Hexadecapole sum rules for the m = 3 state of planar hydrogen, and the bounds that they give

In atomic units and the continuum, H = −½∇² − 1/r in the plane, and ψ is its nodeless state with m = 3, of energy E = −2/49. The operator W = (x + iy)⁴ raises its angular momentum by 4. Let w be the weights of the normalized Wψ on the levels of H, continuum included, and ω their energies above E, in units of 2|E|. From the sums t_k = Σw/ωᵏ, bound the weight C in the continuum; and this channel's mean excitation energy I, defined by t₋₁ ln I = Σwω ln ω. Bounds are rounded outwards. Widths are taken from the printed bounds; other table entries, intermediate steps and diagnostics use unrounded values.

With s = 2r/7, the reduced radial function of Wψ is g = s^(15/2) e⁻ˢ, with the moments ⟨s⁻²⟩ = 2/105, ⟨s⁻¹⟩ = 2/15, ⟨s⟩ = 8, ⟨s²⟩ = 68 and ⟨s³⟩ = 612. In its channel, K = (H − E)/(2|E|) acts as K sʲg = [(j + 4)sʲ⁻¹ − ½j(j + 14)sʲ⁻²]g. Its lowest levels are ω₁ = ½(1 − (7/15)²) = 88/225 and ω₂ = ½(1 − (7/17)²) = 120/289, and the continuum starts at ½. Since Kg = 4g/s, t₋₁ = 8/15 and t₋₂ = 32/105.

Inverse powers stay polynomial (Dalgarno–Lewis). Matching from the top power down gives K⁻¹g = (3/8 + s/5)g, K⁻²g = (109/320 + 109s/600 + s²/30)g and K⁻³g = (115807/268800 + 115807s/504000 + 1273s²/25200 + s³/210)g. So t₁ = 3/8 + 8/5 = 79/40, t₂ = ‖K⁻¹g‖²/‖g‖² = 9/64 + 6/5 + 68/25 = 6497/1600, and likewise t₃ = 1654733/192000, t₄ = 432379337/23040000 and t₅ ≈ 41.72873. All sums to t₁₈ take 34 ms in exact arithmetic. They are moments in u = 1/ω, which lies between 0 and 225/88. Gauss's rule with k free nodes matches 2k moments, and Radau's, with one more node fixed, matches 2k + 1. If a function's next derivative keeps one sign, so does the error of either.

The continuum is u ≤ 2. Under the weights w, u has mean 79/40 and variance 6497/1600 − (79/40)² = 4/25. By Cantelli, C ≥ (1/40)²/(4/25 + (1/40)²) = 1/257 ≈ 0.003891. With k = 2, the rule that has a node at 2 puts the rounded weights 0.1801 at 1.248, 0.6124 at 2.000 and 0.2076 at 2.532. Its weight below 2, without and with that node, encloses C (Chebyshev–Markov–Stieltjes). The width is that node's weight.
k | last sum used | lower | upper | width/C
1 | t₂ | 0.00 | 1.00 | 207%
2 | t₄ | 0.180 | 0.793 | 127%
3 | t₆ | 0.238 | 0.736 | 103%
4 | t₈ | 0.246 | 0.730 | 100%
5 | t₁₀ | 0.302 | 0.665 | 75%
6 | t₁₂ | 0.326 | 0.642 | 65%
The closed-form spectrum gives C = 0.483575 to six digits (uncertified).

For I, −ln u has positive even derivatives, so Gauss's rule for the weights wω is too low. Those of −u ln u are negative, so the rule for wω² is too high. One node each gives t₋₁/t₀ = 8/15 ≤ I ≤ t₋₂/t₋₁ = 4/7. Two nodes are the roots of 3 − 143u/40 + u² and of 21/8 − 27u/8 + u². They put 0.2138 at 1.346 and 0.3195 at 2.229 in the first case, and 0.1322 at 1.216 and 0.1726 at 2.159 in the second.
k | last sum used | lower | upper | width/I
1 | t₀ | 0.533 | 0.572 | 7.1%
2 | t₂ | 0.5492 | 0.5507 | 0.27%
3 | t₄ | 0.55006 | 0.55021 | 0.027%
4 | t₆ | 0.550154 | 0.550175 | 0.0038%
5 | t₈ | 0.5501677 | 0.5501716 | 0.00071%
6 | t₁₀ | 0.55017013 | 0.55017100 | 0.00016%
The closed-form spectrum gives I = 0.550171 to six digits (uncertified).